Two-sided bounds for a Dirac particle in the Pöschl–Teller well

In the continuum in three dimensions (ħ = c = 1, unit mass), the radial Dirac equations are G′ + κG/r = (1 + E − V)F and F′ − κF/r = (1 − E + V)G, with V = −2.4 sech²(0.25r). Bound the lowest level above −1 for κ = −1 (1s1/2), κ = −2 (2p3/2) and κ = 1 (2p1/2). Errors are relative to the binding energy 1 − E.

Bounds are rounded outwards (lower ones down, upper ones up). Errors come from the printed numbers.

Eliminating F shows that Q = ∫[(G′ + κG/r)²/(1 + E − V) + (1 − E + V)G²] dr vanishes on an eigenfunction. Its denominator is positive for E > −1, as V ≤ 0. Completing the square with any guess y(r) for −F/G gives Q ≥ ∫(1 + y²)(L − E)G² dr, where L = V + (1 − y² + y′ − 2κy/r)/(1 + y²). So E ≥ inf L. Since Q falls as E rises, any G with Q < 0 at a trial energy under 1 puts a level below it (Talman's minimax). Averages are taken in G². From a simple start, and with coefficients from convex optimization, each step adds the term that does best and can be rounded and proved in interval arithmetic, with near ties going to the shorter formula. A few of the others, picked by rank, are compared with it, using unrounded and uncertified optima. The tables give L at a few radii, the lower bound's error, and the time to round and prove it. Errors are measured from the middle of a validated node count's interval.

Take κ = −1 (1s1/2).
1. With y = 0.3, L = V + (0.91 + 0.6/r)/1.09 ≥ −0.91, tightest at r ≈ 1.3.
2. Adding r/√(25 + r²) removes 88% of the error. That gain would be 94% as large with e^(−0.2r) and 30% with r e^(−r). The constant drops out. With y = 1.24r/√(25 + r²), y′ + 2y/r = 1.24(75 + 2r²)/(25 + r²)^(3/2) and L ≥ −0.703, tightest at r ≈ 1.6.
3. Adding r/√(4 + r²) removes 58% of the error. That gain would be 99% as large with r/(25 + r²) and 2.4% with r/(0.04 + r²). With y = 1.7r/√(25 + r²) − 0.204r/√(4 + r²), y′ + 2y/r = 1.7(75 + 2r²)/(25 + r²)^(3/2) − 0.408(6 + r²)/(4 + r²)^(3/2) and L ≥ −0.687, tightest at r ≈ 0 and 2.0.
4. Adding r/(4 + r²) removes 73% of the error. That gain would be 71% as large with r/√(1 + r²) and 41% with e^(−0.2r). With y = 3r/√(25 + r²) − 1.28r/√(4 + r²) + 1.135r/(4 + r²), y′ + 2y/r = 3(75 + 2r²)/(25 + r²)^(3/2) − 2.56(6 + r²)/(4 + r²)^(3/2) + 1.135(12 + r²)/(4 + r²)² and L ≥ −0.6784, tightest at r ≈ 1.0 and 2.3.
A node count gives −0.675242 < E < −0.675241.
step | L(0.3) | L(0.87) | L(1.5) | L(2.4) | L(4) | error | time
1 | 0.28 | −0.82 | −0.89 | −0.64 | −0.04 | 14% | 20 ms
2 | −0.660 | −0.682 | −0.702 | −0.667 | −0.442 | 1.7% | 60 ms
3 | −0.684 | −0.676 | −0.680 | −0.682 | −0.546 | 0.70% | 0.1 s
4 | −0.6709 | −0.6779 | −0.6770 | −0.6781 | −0.6119 | 0.19% | 0.2 s
G = r e^(−0.93r) has ⟨V⟩ ≈ −2.00531 and ⟨0.93²/(0.371 − V)⟩ ≈ 0.37594, whose sum is below −1.629, so E ≤ −0.629 (2.8%). G = r e^(−1.74√(r² + 6.25)) has ⟨V⟩ ≈ −2.0492067 and ⟨(1.74r/√(6.25 + r²))²/(0.32488 − V)⟩ ≈ 0.3740812, whose sum is below −1.67512, so E ≤ −0.67512 (0.0073%). The Schrödinger equation gives about −0.6552, rest mass included, which these bounds exclude even without the node count.

Take κ = −2 (2p3/2).
1. With y = 0.4, L = V + (0.84 + 1.6/r)/1.16 ≥ −0.49, tightest at r ≈ 1.8.
2. Adding r/(100 + r²) removes 91% of the error. That gain would be 93% as large with r/√(25 + r²). The constant drops out. With y = 23r/(100 + r²), y′ + 4y/r = 23(500 + 3r²)/(100 + r²)² and L ≥ −0.305, tightest at r ≈ 2.0.
3. Adding r/(25 + r²) removes 87% of the error. That gain would be 86% as large with r/√(25 + r²). With y = 33r/(100 + r²) − 2.693r/(25 + r²), y′ + 4y/r = 33(500 + 3r²)/(100 + r²)² − 2.693(125 + 3r²)/(25 + r²)² and L ≥ −0.2888, tightest at r ≈ 0 and 2.5.
A node count gives −0.286328 < E < −0.286327.
step | L(0.7) | L(1.4) | L(2.1) | L(2.9) | L(4) | error | time
1 | 0.37 | −0.42 | −0.46 | −0.28 | 0.06 | 16% | 20 ms
2 | −0.264 | −0.292 | −0.304 | −0.281 | −0.205 | 1.5% | 60 ms
3 | −0.2873 | −0.2864 | −0.2882 | −0.2875 | −0.2713 | 0.19% | 0.1 s
G = r² e^(−1.2r) has ⟨V⟩ ≈ −1.83005 and ⟨1.2²/(0.745 − V)⟩ ≈ 0.57470, whose sum is below −1.255, so E ≤ −0.255 (2.4%). G = r² e^(−2.08√(r² + 9)) has ⟨V⟩ ≈ −1.8505095 and ⟨(2.08r/√(9 + r²))²/(0.714 − V)⟩ ≈ 0.5645077, whose sum is below −1.286, so E ≤ −0.286 (0.025%).

Take κ = 1 (2p1/2).
1. With y = −1.04/r + 0.3, y′ − 2y/r = 3.12/r² − 0.6/r and L ≥ −0.54, tightest at r ≈ 0 and 1.8.
2. Adding e^(−0.2r) removes 94% of the error. That gain would be 99% as large with r/√(25 + r²). With y = −0.9/r + 1.29 − 1.463e^(−0.2r), y′ − 2y/r = 2.7/r² − 2.58/r + 0.2926(10 + r)e^(−0.2r)/r and L ≥ −0.3789, tightest at r ≈ 0.96 and 2.4.
3. Adding r/(1 + r²) removes 68% of the error. That gain would be 95% as large with r/√(4 + r²). With y = −0.831/r + 1.446 − 1.98e^(−0.2r) + 0.3936r/(1 + r²), y′ − 2y/r = 2.493/r² − 2.892/r + 0.396(10 + r)e^(−0.2r)/r − 0.3936(1 + 3r²)/(1 + r²)² and L ≥ −0.3722, tightest at r ≈ 0.73, 1.3, 2.6 and 29.
A node count gives −0.368978 < E < −0.368977.
step | L(0.4) | L(1.1) | L(1.9) | L(2.8) | L(4) | error | time
1 | −0.20 | −0.38 | −0.53 | −0.35 | 0.03 | 12% | 50 ms
2 | −0.3080 | −0.3773 | −0.3741 | −0.3743 | −0.3067 | 0.72% | 0.2 s
3 | −0.3408 | −0.3717 | −0.3710 | −0.3716 | −0.3431 | 0.24% | 0.3 s
G = r² e^(−1.2r) has ⟨V⟩ ≈ −1.83005 and ⟨(3/r − 1.2)²/(0.665 − V)⟩ ≈ 0.49428, whose sum is below −1.335, so E ≤ −0.335 (2.5%). G = r² e^(−2.04√(r² + 9)) has ⟨V⟩ ≈ −1.8400778 and ⟨(3/r − 2.04r/√(9 + r²))²/(0.63143 − V)⟩ ≈ 0.4715032, whose sum is below −1.36857, so E ≤ −0.36857 (0.030%).

Without the node counts, the best bounds above put E(−2) − E(−1) between 0.3863 and 0.3924, and E(1) − E(−2) between −0.0862 and −0.0797, which fixes the sign of this spin–orbit splitting.